O(3) quantum rotors on the rectangular lattice

Each site of the infinite rectangular lattice has a unit vector n with 3 components, whose squared angular momentum L² has levels l(l + 1). A site has 2 horizontal bonds and 2 vertical bonds.
H = ½ Σ L_i² − 4 Σ_horizontal n_i·n_j − Σ_vertical n_i·n_j.
Bound the ground-state energy per site, e.

Bounds are rounded outwards (lower ones down, upper ones up). Gaps come from the printed bounds.

Write the coupling as −5n·γn, where the matrix γ has 0.4 on horizontal bonds and 0.1 on vertical bonds. Then −1 ≤ γ ≤ 1, and dropping L² gives e ≥ −5. Next give each bond the share |γ_ij| of its ends' kinetic energy. Its ground state is rotation invariant, and there it is |γ_ij| times the pendulum L² − 10 cos θ, with cos θ = n_i·n_j, which is tridiagonal on the zonal harmonics C_l, since cos θ C_l = ((l + 1)C_(l+1) + l C_(l−1))/(2l + 1). Its off-diagonal entries are negative, so putting any positive numbers in place of the C_l bounds it by the least ratio of a row's value to its C_l. Successive ratios C_l/C_(l−1) = 0.605, 0.381, 0.255, 0.217, 1, 1, … give at least −6.05. The shares add up to ½ per site, so e ≥ −3.025.

Completing a square gives L_i² ≥ div F_i − F_i² for any tangent field F_i. For a matrix B = b(γ), let F_i be the part of (Bn)_i tangent to the sphere, and s = n_i·(Bn)_i. Then L_i² ≥ 2(B_ii − s) + s² − (Bn)_i², and s² − 2s ≥ −1. What is left of H is a quadratic form in unit vectors, which its extreme eigenvalue bounds, so
e ≥ tr b − 1/2 − ½ max(b² + 10γ),
with the trace taken per site and the maximum over −1 ≤ γ ≤ 1. Closed walks, with steps u = 0.4 and v = 0.1, give tr γ² = 2u² + 2v² = 0.34, tr γ⁴ = 6u⁴ + 24u²v² + 6v⁴ = 0.1926 and tr γ⁶ = 20u⁶ + 180u⁴v² + 180u²v⁴ + 20v⁶ = 0.1309, while tr γ = tr γ³ = tr γ⁵ = 0.
b = 2.52 − 1.98γ has tr b = 2.52 and b² + 10γ = 6.3504 + 0.0208γ + 3.9204γ² ≤ 10.292, so e ≥ −3.126.
b = 3.11 − 1.95γ − 0.86γ² has tr b = 2.8176 and b² + 10γ = 9.6721 − 2.129γ − 1.5467γ² + 3.354γ³ + 0.7396γ⁴ ≤ 10.096, so e ≥ −2.731.
b = 3.17 − 1.58γ − 0.82γ² − 0.54γ³ has tr b = 2.8912 and b² + 10γ = 10.0489 − 0.0172γ − 2.7024γ² − 0.8324γ³ + 2.3788γ⁴ + 0.8856γ⁵ + 0.2916γ⁶ ≤ 10.053, so e ≥ −2.636.
The spherical model's b = √(10 − 10γ) has tr b ≥ 2.9825 by Gauss quadrature, so e ≥ −2.518, which is the spin-wave energy less 1/2.

From above, independent rotors with |ψ|² = exp(κ cos θ) have ⟨cos θ⟩ = m(κ) = coth κ − 1/κ and energy ¼κm − 5m². At κ = 5.7, m = 0.8246 and e ≤ −2.224. The bound from a Jastrow state, |ψ|² = exp(−0.45 × potential energy), is only −1.025.

The table collects the lower bounds, by the degree of b. Gaps to −2.224 are relative to the best trial state's |e|, 2.224.
method | e ≥ | gap | seconds
single bonds | −3.025 | 36% | –
degree 1 | −3.126 | 41% | 0.003
degree 2 | −2.731 | 23% | 0.005
degree 3 | −2.636 | 19% | 0.007
degree 5 | −2.554 | 15% | 0.01
degree 8 | −2.530 | 14% | 0.04
square root | −2.518 | 13% | 0.07
So −2.518 ≤ e ≤ −2.224. Second-order perturbation theory gives −(16 + 1)/6 ≈ −2.833, below the proved floor. Spin waves give −5 + 2.983 ≈ −2.02, above a trial state.
The structure factor S(k) averages to n² = 1 over the zone. For k ≠ 0, reflection positivity caps each component's susceptibility at 1/ε, with ε = 10(1 − γ(k)), and its double commutator with H is 2/3. So S(k) ≤ ½√(6/ε), whose average is at most ½√6 × 0.436. The rest, at least 0.46, must sit at k = 0, which proves long-range order.

With the coupling scaled, and the better lower bound's gap relative to the size of the upper bound:
factor | e ≥ (bonds) | e ≥ (square root) | e ≤ | state | gap
1/8 | −0.1201 | −0.0654 | −0.0405 | Jastrow | 61%
1/4 | −0.408 | −0.259 | −0.137 | Jastrow | 89%
1/2 | −1.184 | −0.891 | −0.660 | product | 35%
2 | −7.10 | −6.29 | −5.91 | product | 6.4%
4 | −15.80 | −14.54 | −14.05 | product | 3.5%
16 | −71.35 | −68.57 | −67.72 | product | 1.3%